A two-dimensional donor at the focus of a hard ellipse

Let r₁ and r₂ be the distances from z = −1.5 and z = 1.5 on the axis. An electron is kept to r₁ + r₂ < 9, with ψ = 0 on the boundary and H = −½∇² − 1/r₂, in effective atomic units. Enclose E, the lowest level that is odd in y, in the continuum (y, z) plane.

Bounds are rounded outwards (lower ones down, upper ones up), as are the least and greatest ratios before they are added. Gaps come from the printed numbers.

Removing the wall gives E ≥ −2/9. The disc of radius 3 about the nucleus fits inside, so a local-energy bound in it gives E ≤ 0.07982. The disc of radius 6 contains the cavity, so a local-energy bound in it gives E ≥ −0.2039.

With ξ, η = (r₁ ± r₂)/3 and ψ = y f(ξ)g(η), 2r₁r₂(H − ε)ψ/ψ = α(ξ) + β(η), where
  αf = (1 − ξ²)f″ − 3ξf′ − (4.5εξ² + 3ξ)f,
  βg = (η² − 1)g″ + 3ηg′ + (4.5εη² − 3η)g.
For positive f and g that vanish at the wall, min α + min β ≥ 0 proves E ≥ ε, and max α + max β ≤ 0 proves E ≤ ε, since (H − ε)ψ/ψ then has one sign (Barta). Put ξ = 1 + 2t in f and η = 1 − 2t in g, with derivatives in t from now on. When a quotient's numerator and denominator are expanded in t^j(1 − t)^(n − j), it is a weighted mean of the ratios of their coefficients.

At ε = −0.15:
  αf = −(t + t²)f″ − (1.5 + 3t)f′ − (2.325 + 3.3t − 2.7t²)f, and a finite α needs f″(1) = −(9/4)f′(1),
  f = (1 − t)(27 − 33t + 18t² − 4t³) = 27 − 60t + 51t² − 22t³ + 4t⁴,
  α = (27.225 + 2.625t − 22.05t² − 43.2t³ + 61.8t⁴ − 10.8t⁵)/(27 − 33t + 18t² − 4t³),
  with ratios 27.225/27 ≈ 1.008, 138.75/102 ≈ 1.360, 260.7/156 ≈ 1.671, 178.65/122 ≈ 1.464, 55.875/49 ≈ 1.140, 15.6/8 ≈ 1.950.
  βg = −(t − t²)g″ − (1.5 − 3t)g′ − (3.675 − 8.7t + 2.7t²)g,
  g = 36 − 66t + 55t² − 25t³ + 5t⁴,
  β = (−33.3 + 82.75t − 171.025t² + 283.575t³ − 264.375t⁴ + 111t⁵ − 13.5t⁶)/(36 − 66t + 55t² − 25t³ + 5t⁴),
  with ratios −33.3/36 ≈ −0.925, −117.05/150 ≈ −0.780, −256.775/265 ≈ −0.969, −239.025/255 ≈ −0.937, −111.8/140 ≈ −0.799, −37.175/41 ≈ −0.907, −4.875/5 ≈ −0.975.
Since 1.00 − 0.98 > 0, E ≥ −0.15.

At ε = −0.06:
  αf = −(t + t²)f″ − (1.5 + 3t)f′ − (2.73 + 4.92t − 1.08t²)f,
  f = (1 − t)(24 − 25t + 11t² − 2t³) = 24 − 49t + 36t² − 13t³ + 2t⁴,
  α = (7.98 − 9.33t + 7.89t² − 27.66t³ + 21.72t⁴ − 2.16t⁵)/(24 − 25t + 11t² − 2t³),
  with ratios 7.98/24 ≈ 0.333, 30.57/95 ≈ 0.322, 50.37/151 ≈ 0.334, 19.83/121 ≈ 0.164, −7.35/49 ≈ −0.150, −1.56/8 ≈ −0.195.
  βg = −(t − t²)g″ − (1.5 − 3t)g′ − (3.27 − 7.08t + 1.08t²)g,
  g = 7 − 10t + 5t² − t³,
  β = (−7.89 + 27.26t − 44.21t² + 34.47t³ − 12.48t⁴ + 1.08t⁵)/(7 − 10t + 5t² − t³),
  with ratios −7.89/7 ≈ −1.127, −12.19/25 ≈ −0.488, −14.07/35 ≈ −0.402, −13.5/24 ≈ −0.563, −6.58/8 ≈ −0.823, −1.77/1 ≈ −1.770.
Since 0.34 − 0.40 < 0, E ≤ −0.06.

Polynomials fitted to flatten α and β do better, and are checked exactly. Numerical solutions guide the fits and each ε. The ranges are taken at ε ≈ E, and gaps are relative to the free level's binding 2/9. Degree 2 gave no enclosure.
degree | range of α | range of β | lower | upper | relative gap | seconds
3 | 1.2 | 0.15 | −0.28 | −0.02 | 1.2 | 0.2
4 | 0.20 | 0.015 | −0.131 | −0.099 | 0.14 | 0.2
6 | 0.0016 | 9.7e-5 | −0.10827 | −0.10807 | 9.0e-4 | 0.1
8 | 5.4e-6 | 2.9e-7 | −0.10816178 | −0.10816115 | 2.8e-6 | 0.2
11 | 3.9e-10 | 1.9e-11 | −0.108161462297 | −0.108161462250 | 2.1e-10 | 0.2
α and β approach the separation constants 0.8235 and −0.8235 (uncertified).

Scaling the wall and both foci together:
focus's z | lower | upper
1.05 | 0.13222 | 0.13223
1.35 | −0.05936 | −0.05935
1.5 | −0.10817 | −0.10816
2.1 | −0.19160 | −0.19159